A strict-correlation bound on the ground state of two electrons hopping on 5 sites in a row

A finite lattice model has two spin-½ electrons, at most two per site. The sites are at A 0, B 1, C 2, D 3, E 4. The screened pair energy 100 exp(−r/3)/r is rounded to w = 72, 26, 12, 7 at distances r = 1, 2, 3, 4. A pair on one site has w = 110. An attraction −w to each of A and D (−110 on the site itself) gives the rounded site energies v = A −122, B −98, C −98, D −122, E −79. With n_i counting the particles on site i, the Hamiltonian is Ĥ = T + Σ v_i n_i + W, where W is the total repulsion and T hops with amplitude −t = −3 along the bonds AB, BC, CD, DE. E₀ is its lowest eigenvalue.

Bounds are rounded outwards (lower ones down, upper ones up), and probabilities are rounded down. Gaps come from the printed numbers.

The pair energies are
    A   B   C   D   E
A 110  72  26  12   7
B     110  72  26  12
C         110  72  26
D             110  72
E                 110

Upper bounds. Without hopping, the best configuration (list of occupied sites) is AD, with repulsion 12 and site energy −244, so E₀ ≤ −232. A trial vector from diagonalizing 25 states of least |S_z| gives E₀ ≤ −232.704, with ⟨n⟩ = A 0.99, B 0.01, C 0.01, D 0.99, E 0.01 (rounding makes them total 2.01). Gaps are relative to the 0.704 that hopping gains.

Lower bounds. For any potential u, Ĥ = (T + Σ (v_i + u_i) n_i) + (W − Σ u_i n_i). The first part describes free fermions, and is at least the sum of its lowest filled levels, which are rounded down here. The second is classical, and is at least its minimum over the 15 configurations.
1. Take u = 0. The filled levels sum to −2·122.588 = −245.176. The classical minimum is 7, at AE. So E₀ ≥ −238.176 (gap 777%).
2. Take u = −v, which leaves bare hopping. The filled levels sum to −2·5.197 = −10.394. The classical minimum is 12 − 244 = −232, at AD. So E₀ ≥ −242.394 (gap 1376%).
3. Take the mean field of the trial occupations, Σ_{j≠i} w_ij ⟨n_j⟩ + 55⟨n_i⟩, rounded and shifted: u = (0, 31, 32, 1, 12). The filled levels sum to −2·122.164 = −244.328. The classical minimum is 12 − 43 = −31, at BE. So E₀ ≥ −275.328 (gap 6055%).
4. Maximize over u, which is Kohn–Sham theory with the strictly correlated functional, and round: u = (10.81, 21.87, 25.06, 11.06, 0). The filled levels sum to −2·111.470 = −222.940. The classical minimum is 26 − 35.87 = −9.87, at AC (tied with AD and BE). So E₀ ≥ −232.810 (gap 15%).

Before u is rounded, mixtures of the free ground states and of the classical minima share one density, A 0.99, B 0.01, C 0.01, D 0.98, E 0.01 (uncertified). The gap of 0.106 has two sources: the trial vector lies 0.051 above step 4's sum of levels and 0.055 above its classical minimum. Four of the vector's likeliest configurations are
configuration | repulsion W | Σu | W − Σu above its minimum | probability
AD | 12 | 21.87 | 0 | 0.981
BD | 26 | 32.93 | 2.94 | 0.006
AC | 26 | 35.87 | 0 | 0.005
AE | 7 | 10.81 | 6.06 | 0.005

Changing the hopping, with u optimized anew and each gap relative to that hopping's gain:
t | E₀ ≥, with u = 0 | E₀ ≥, best u | E₀ ≤ | gap
2 | −237.6 | −232.3552 | −232.3145 | 13%
3 | −238.2 | −232.810 | −232.704 | 15%
5 | −240.3 | −234.280 | −233.926 | 18%
15 | −262.9 | −251.30 | −247.10 | 28%
50 | −377.7 | −357.34 | −336.68 | 20%
200 | −895.3 | −867.62 | −841.11 | 4.4%